Gap of an XYZ ferromagnet at its factorizing field on the checkerboard lattice

Spins ½ sit on the checkerboard lattice (each site has 4 axial bonds and 2 diagonal bonds). H sums a term h over the bonds: P + Q on axial bonds and (1/2)P + (1/2)Q on diagonal bonds, where P projects on 3|↑↑⟩ − 4|↓↓⟩ and Q on the singlet. Bound the least nonzero level Δ in the limit of large tori.

All bounds are rounded outwards (lower ones down, upper ones up). The percentage width comes from the printed bounds.

In Pauli matrices, h = 1/2 − (49/100)XX′ − (1/100)YY′ − (7/100)(Z + Z′) on axial bonds and h = 1/4 − (49/200)XX′ − (1/200)YY′ − (7/200)(Z + Z′) on diagonal bonds. The two uniform products of |↑⟩ ± (√3/2)|↓⟩ have zero energy, and overlap by 1/7 per site. This H also governs the second moments of a random circuit of Haar gates on sites of dimension 7.

Upper bounds. Call one ground state's spin 0 and the orthogonal spin 1. Then h on axial bonds gives 01 the energy 49/50 and 11 the energy 1/25, with amplitude −1/50 for 01 ↔ 10 and −2√3/25 for 01 ↔ 11; h on diagonal bonds gives 01 the energy 49/100 and 11 the energy 1/50, with amplitude −1/100 for 01 ↔ 10 and −√3/25 for 01 ↔ 11. Waves of a few flips become orthogonal to both ground states on large tori. One flip spread evenly over all sites costs 4 × 24/25 + 2 × 12/25 = 24/5. The normalized uniform waves of one flip, two on axial bonds and two on diagonal bonds have the matrix [[24/5,−4√6/25,−2√3/25], [−4√6/25,393/50,−√2/25], [−2√3/25,−√2/25,221/25]], whose lowest level gives Δ ≤ 4.746. Bloch waves of all configurations within 1, 2 moves of one flip (8, 46 per cell, 0.05 s) give 4.746, 4.745, and 98.2% of the best one's weight is on single flips. Allowing up to 4 moves gains nothing in the first 4 digits.

Lower bounds come from H² ≥ γH. In H², products of disjoint bonds are ≥ 0, and adjacent ones obey {h,h′} ≥ −c(h + h′), with c set by the worse parity sector of three spins:
axial then axial, on ↑↑↑, ↓↓↑, ↓↑↓, ↑↓↓: h + h′ = [[36,−24,0,−24], [−24,57,−25,0], [0,−25,50,−25], [−24,0,−25,57]]/50, {h,h′} = [[648,−1032,1200,−1032], [−1032,1600,−1425,1201], [1200,−1425,1250,−1425], [−1032,1201,−1425,1600]]/2500, c = 7/50
axial then diagonal, on ↑↑↑, ↓↓↑, ↓↑↓, ↑↓↓: h + h′ = [[54,−48,0,−24], [−48,89,−25,0], [0,−25,75,−50], [−24,0,−50,82]]/100, {h,h′} = [[648,−1032,1200,−1032], [−1032,1600,−1425,1201], [1200,−1425,1250,−1425], [−1032,1201,−1425,1600]]/5000, c = 7√2/100 ≤ 0.099
diagonal then diagonal, on ↑↑↑, ↓↓↑, ↓↑↓, ↑↓↓: h + h′ = [[36,−24,0,−24], [−24,57,−25,0], [0,−25,50,−25], [−24,0,−25,57]]/100, {h,h′} = [[648,−1032,1200,−1032], [−1032,1600,−1425,1201], [1200,−1425,1250,−1425], [−1032,1201,−1425,1600]]/10000, c = 7/100
Also h² = h on axial bonds and h² = (1/2)h on diagonal bonds. So the weakest bonds, the diagonal ones, are left with γ = 1/2 − 8 × 0.099 − 2 × 0.07 ≈ −0.43, which proves nothing.

Knabe's argument squares the star of bonds at each site, which counts each adjacent pair once and each h² twice. The star of 6 has gap ≥ 0.488. Then the weakest bonds, the axial ones, are left with γ = 0.488 + 0.488 − 1 ≈ −0.024, which proves nothing.
The triangles of bonds have gap (84 − √305)/50 ≥ 1.33. Square each instead, correct the count of h², and pay c for the adjacent pairs left over. Then the weakest bonds, the axial ones, are left with γ = 2 × 1.33 − 1 − 2 × 0.099 − 4 × 0.14, and Δ ≥ 0.902.

A semidefinite program instead splits H² − γH, sharing out its nearby products and each P and Q among clusters so that every cluster's operator is ≥ 0:
clusters added | shapes so far | unknown weights | Δ ≥ | seconds
three connected sites | 5 | 14 | 1.18 | 0.04
a site with its neighbours and all their mutual bonds | 6 | 44 | 2.08 | 0.3
loops of 3, 4 and 8 sites | 8 | 58 | 3.42 | 1
all connected sets of 4 | 23 | 198 | 3.42 | 1
all connected sets of 5 | 78 | 1101 | 4.688 | 5
Without the products of disjoint bonds, the last row would give 1.95.

So 4.688 ≤ Δ ≤ 4.745, a width of 1.2% of the upper bound.